Grand potential of free fermions on the stacked triangular lattice at T = 1

The infinite stacked triangular lattice has a site at each integer (r₁,r₂,r₃). Bonds join sites that differ by (1,0,0), (0,1,0), (0,0,1) or (1,−1,0). Spinless fermions hop with the one-particle matrix h, whose elements are −1 on every bond, at zero chemical potential. With Boltzmann's constant 1, bound W = −T ln 2 − Ω, where Ω is the grand potential per site.

Bounds are rounded outwards (lower ones down, upper ones up), and the gaps between them come from the printed numbers.

Over h's eigenvalues ε, Ω = ⟨ε⟩/2 − T⟨ln 2cosh(ε/2T)⟩. So W is the mean of g(x) = ln cosh((1/2)√x) over the spectrum of x = h². As a sum of T ln(1 + x/ν²) over Matsubara frequencies ν, g has derivatives of alternating sign. The largest absolute row sum of h is 8, so x ≤ 64.

Summing the squares in a row of hᵏ gives the diagonal of h²ᵏ.
h²: 8×1² = 8; h⁴: 8² + 24×2² + 8×1² = 168; h⁶: 8×21² + 12² + 36×6² + 36×3² + 8×1² = 5300; h⁸: 168² + 6×84² + 18×72² + 2×48² + 6×46² + 2×40² + 24×24² + 12×16² + 54×12² + 18×6² + 36×4² + 8×1² = 210280.

For k = 0, 1, …, the moments mₖ = ⟨xᵏ⟩ begin 1, 8, 168, 5300, 210280, 9488808, 461344884, 23504350584. The means of (64 − x)xᵏ begin 56, 344, 5452, 128920, 3969112, 145938828.

A Gauss, Radau or Lobatto rule replaces the spectrum by a few weighted nodes with the same moments up to order K, fixing none, one or both ends of x's range as nodes. The others are the roots of a polynomial that is orthogonal under the weight which vanishes at those ends. The rule integrates a Hermite interpolant of g, whose remainder has one sign, so rules with a node at 0 give lower bounds and the others upper bounds.
K = 1: Lobatto gives (7/8) g(0) + (1/8) g(64), so W ≥ 0.413.
   Gauss gives g(8), so W ≤ 0.779.
K = 2: Radau gives (13/21) g(0) + (8/21) g(21), so W ≥ 0.612.
   Radau gives (392/405) g(43/7) + (13/405) g(64) ≈ 0.607 + 0.106, so W ≤ 0.713.
K = 3: Lobatto gives 0.53586 g(0) + 0.45077 g(1363/86) + 0.013372 g(64) ≈ 0 + 0.593 + 0.044, so W ≥ 0.637.
   Gauss, from the roots of 26x² − 989x + 3544, gives 0.8670 g(4.005) + 0.13304 g(34.033) ≈ 0.3765 + 0.2962, so W ≤ 0.673.
K = 4: Radau, from the roots of 886x² − 49490x + 452315, gives 0.4538 g(0) + 0.49411 g(11.512) + 0.05213 g(44.35) ≈ 0 + 0.5121 + 0.1375, so W ≥ 0.649.
   Radau, from the roots of 11686x² − 334002x + 914011, gives 0.79304 g(3.0653) + 0.1995 g(25.52) + 0.007490 g(64) ≈ 0.272 + 0.367 + 0.025, so W ≤ 0.664.
K = 5: Lobatto, from the roots of 914011x² − 41406418x + 313702014, gives 0.4137 g(0) + 0.50046 g(9.6183) + 0.081380 g(35.684) + 0.004414 g(64) ≈ 0 + 0.45118 + 0.18686 + 0.01460, so W ≥ 0.6526.
   Gauss, from the roots of 205243x³ − 14381322x² + 215733798x − 397596188, gives 0.693195 g(2.13857) + 0.277375 g(18.2232) + 0.02943 g(49.71) ≈ 0.17082 + 0.40363 + 0.08337, so W ≤ 0.6579.

Gaps are relative to the last row's midpoint, W ≈ 0.655, and some odd K are skipped.
K | W ≥ | W ≤ | gap/W
6 | 0.6544 | 0.6565 | 0.32%
7 | 0.65496 | 0.65583 | 0.13%
8 | 0.65524 | 0.65561 | 0.056%
10 | 0.655385 | 0.655450 | 0.0099%
12 | 0.655410 | 0.655423 | 0.0020%
14 | 0.6554154 | 0.6554177 | 0.00035%
These rules and 14 exact moments took 0.1 s. The high-temperature series begins 1 − 7/8 + 265/144 − 12767/2304 ≈ −3.576, with growing terms from the second on. Over a range of T, K = 8 gives:
T | W ≥ | W ≤
4 | 0.237848 | 0.237849
2 | 0.424814 | 0.424816
1 | 0.65524 | 0.65561
1/2 | 0.8508 | 0.8596
1/4 | 0.968 | 1.005

The derivatives of ½√x tanh(√x/2T) and of √x alternate too. At K = 14, the first gives the energy −0.982854 ≤ ⟨H − μN⟩ ≤ −0.982827 per site, hence for the entropy s = (⟨H − μN⟩ − Ω)/T, 0.365708 ≤ s ≤ 0.365738. The second gives −1.159 ≤ Ω ≤ −1.120 at T = 0.